Free energy of the spin-½ XY antiferromagnet in a field on the Cairo pentagonal lattice with two types of bond at T = 5

The infinite Cairo pentagonal lattice has sites A to F in each cell (x,y). With a bare letter meaning cell 0, the bonds of type 1 are the translates of A–B, A–C, A–E(0,−1), B–C(1,0), B–D, B–F(0,−1), C–E, D–E and E–F(−1,0); those of type 2 are the translates of D–F. Each site has Pauli matrices X, Y, Z, and H is the sum of XᵢXⱼ + YᵢYⱼ over bonds of type 1, 2 XᵢXⱼ + 2 YᵢYⱼ over bonds of type 2 and −Zᵢ over sites. Bound f = −T ln tr e^(−H/T) per site.

Bounds are rounded outwards (lower ones down, upper ones up). Gaps and their scale Δ come from the printed numbers, and Δ is rounded up.

Cover the lattice with copies of a tile of N sites. The product of their Gibbs states gives Nf ≤ −T ln tr e^(−H_tile/T) + ⟨cut bonds⟩ (Gibbs–Bogoliubov). For a lower bound, put bonds related by H's symmetries in one class, and divide each coupling in the tile by the share of its class that the tiles keep. H is then the mean of that tiling's symmetric images, and as f is concave in H, Nf is at least the scaled tile's free energy.

The tile 1 = A, 2 = B, 3 = C, 4 = D, 5 = E, 6 = F has the trace e^(1.96) + e^(1.80) + e^(1.76) + e^(1.73) + e^(1.52) + … ≈ 100.83, and the cut bonds average zero, so f ≤ −3.8445. Scaling 1–2, 2–4, 3–5, 4–5 by 2 makes the trace e^(2.72) + e^(2.67) + e^(2.53) + e^(2.31) + e^(2.11) + … ≈ 152.573, so f ≥ −4.1898.

These are the bounds from the tiles found to keep the most squared coupling, with times that leave out that search.
N | bonds kept | f ≥ | f ≤ | time
6 | 6 of 10 | −4.1898 | −3.8445 | 0.04 s
12 | 14 of 20 | −4.0980 | −3.8741 | 3 s

Now order the sites by y, then x, then letter. Give each a shield, a few earlier sites, and let h be its bonds to earlier sites plus its field. By strong subadditivity, f is at least the mean over sites of ⟨h⟩ − T[S(site and shield) − S(shield)]. Each term alone is at least −T ln λmax(R), where R is e^(−h/T) traced over the site.
A has the earlier neighbour E(0,−1), and R has eigenvalues 2.116, 2.127. Its shield then grows by F(0,−1), B(−1,0), F(−1,0).
B has the earlier neighbours A, F(0,−1), and R has eigenvalues 2.040, 2.195, 2.216, 2.371. Its shield then grows by F(−1,0), E(1,−1).
C has the earlier neighbours A, B(−1,0), and R has eigenvalues 2.040, 2.195, 2.216, 2.371. Its shield then grows by F(−1,0), B.
D has the earlier neighbour B, and R has eigenvalues 2.116, 2.127. Its shield then grows by F(−1,0), C, F(1,−1).
E has the earlier neighbours D, C, F(−1,0), and R has eigenvalues 2.116 (×2), 2.127 (×2), 2.275, 2.308, 2.626, 2.637. Its shield then grows by E(−1,0).
F has the earlier neighbour D, and R has eigenvalues 2.358, 2.402. Its shield then grows by E, B, F(1,−1).
So −(5/6) ln(2.127 × 2.371 × 2.371 × 2.127 × 2.637 × 2.402) gives f ≥ −4.24. The Markov entropy decomposition instead minimizes that mean over density matrices that agree wherever their images under H's symmetries overlap, with shields grown to k sites. Its gap to the best tiling's f ≤ −3.8741 is given relative to Δ = 0.505, the most that the best lower bound lets f lie below −T ln 2.
k | unknown averages | f ≥ | gap/Δ | time
1 | 49 | −4.0936 | 43% | 0.4 s
2 | 65 | −4.0205 | 29% | 0.4 s
3 | 171 | −3.9725 | 19% | 0.5 s
4 | 735 | −3.9701 | 19% | 2 s

These are some uncertified averages in the density matrices that attain those bounds, with a dash where none of them holds the sites.
average | k = 1 | k = 2 | k = 4
⟨XX⟩ on A, B | −0.261 | −0.220 | −0.185
⟨XX⟩ on A, C | −0.262 | −0.229 | −0.185
⟨XX⟩ on B, D | −0.264 | −0.211 | −0.179
⟨XX⟩ on D, F | −0.370 | −0.359 | −0.357
⟨Z⟩ on A | 0.169 | 0.173 | 0.177
⟨Z⟩ on B | 0.164 | 0.168 | 0.171
⟨Z⟩ on D | 0.153 | 0.158 | 0.159
⟨XX⟩ on A, F(0,−1) | 0.554 | 0.065 | 0.024
⟨XX⟩ on E(0,−1), F(0,−1) | – | 0.062 | 0.061

With translations as the only lattice symmetry, k = 3 gives −3.9786. For comparison, the high-temperature series −T ln 2 − (8/3)T⁻¹ + (89/18)T⁻³ is no bound. It is set beside the bounds on f here.
T | k = 3 ≥ | tiles ≤ | series
20 | −13.997 | −13.970 | −13.996
10 | −7.195 | −7.144 | −7.193
5 | −3.973 | −3.874 | −3.960
5/2 | −2.624 | −2.443 | −2.483
5/4 | −2.192 | −1.911 | −0.468